A Delsarte–Yudin test of the axes through a Reed–Solomon code of length 3 and dimension 3 over GF(5) as a ground state of 1/r on ℝP¹¹

N = 125 undirected axes in ℝ¹² act as classical particles. Two at an angle θ have the distance r = sin θ. The energy E sums 1/r over all 7750 pairs, and E₀ is its minimum. The candidate is the axes through the values of all polynomials of degree below 3 over GF(5) at 3 fixed points, with each symbol replaced by a vertex of a regular simplex in ℝ⁴ centred at 0 and the whole vector normalized.

Bounds are rounded outwards (lower ones down, upper ones up). Unlike other decimals, differences from a bound (also as percentages) use its printed value.

Words that differ in w places have the inner product 1 − (5/12)w. Any 3 symbols determine a word, so inclusion–exclusion counts its partners as 12 at w = 1, 48 at w = 2, 64 at w = 3. For axes these inner products are squared.

With t = cos²θ, a pair has f(t) = 1/(1 − t)^(1/2). The zonal polynomials of ℝP¹¹ are P₁ = (12t − 1)/11, P₂ = (224t² − 84t + 3)/143, P₃ = (384t³ − 288t² + 48t − 1)/143, P₄ = (12672t⁴ − 14784t³ + 5040t² − 504t + 7)/2431, P₅ = (512512t⁵ − 823680t⁴ + 443520t³ − 92400t² + 6300t − 63)/46189, … Decimals are calculated from unrounded values, and then rounded.
t | partners n | f | P₁ | P₂ | P₃ | P₄ | P₅
1/36 | 48 | 1.01419 | −2/33 | 68/11583 | 29/34749 | −4987/3544398 | 0.0010766
1/16 | 64 | 1.0328 | −1/44 | −1/104 | 31/4576 | −383/113152 | 0.0014292
49/144 | 12 | 1.23117 | 37/132 | 229/92664 | −0.020169 | 0.0026636 | 0.0032848
So E/N = ½ Σ n f = 64.777. The candidate's structure factors S_k = 1 + Σ n P_k are S₁ = 0, S₂ = 5375/7722, S₃ = 10375/8424, S₄ = 0.74780, S₅ = 1.1826, so it's a 1-design. Any configuration's S_k are sums of squares, and for h = Σ c_k P_k,
2E/N = 125c₀ − h(1) + Σ n (f − h) + Σ_(k≥1) c_k S_k.
A bound needs h ≤ f and c₁, c₂, … ≥ 0.

Interpolating f at its own 1/36, 1/36, 1/16, 1/16, 49/144, 49/144 gives Newton coefficients 1.01419, 0.521581, 0.414724, 0.367524, 0.467772, 0.621472, and h = 1.0511 + 0.664876 P₁ + 0.558354 P₂ + 0.418581 P₃ + 0.219251 P₄ + 0.0560087 P₅. It proves E₀/N ≥ 64.209, and misses the candidate by (c₂S₂ + c₃S₃ + c₄S₄ + c₅S₅)/2 ≈ 0.57.

In an ideal 2-design, the 124 partners would have Σt = 113/12, Σt² = 69/56. Radau quadrature puts them at 0 and the root of 1582t − 207, that is at 0, 0.1308, with weights 52.03, 71.97. Let h touch f nearby. The divided differences of f at 0, 1/7, 1/7 are
order 0: 1, 1.08012, 1.08012
order 1: 0.560864, 0.630072
order 2: 0.484455
Newton's products expand as
t = 1/12 + (11/12) P₁
t(t − 1/7) = 1/168 + (143/672) P₁ + (143/224) P₂
So h = 1.04962 + 0.617216 P₁ + 0.309273 P₂. The slack f − h = t(t − 1/7)² f⁽³⁾(ξ)/6 is nonnegative, like every derivative of f. Hence E₀/N ≥ (125c₀ − h(1))/2 ≈ (125 × 1.04962 − 1.97611)/2, and
64.613 ≤ E₀/N ≤ 64.777.

These bounds differ by 0.164, which is 41% of the 0.396 saved over random positions. Of the slack, 2.3% comes from t = 1/36, 3.4% from t = 1/16, 28.5% from t = 49/144 and 65.8% from S₂. The candidate is not a ground state: numerical descent reaches a verified E/N ≤ 64.620, which is below the candidate's E/N by 0.157, or 96% of the gap. So 64.613 ≤ E₀/N ≤ 64.620.

Lower degrees give 64.49 (degree 1, contacts at 0.076).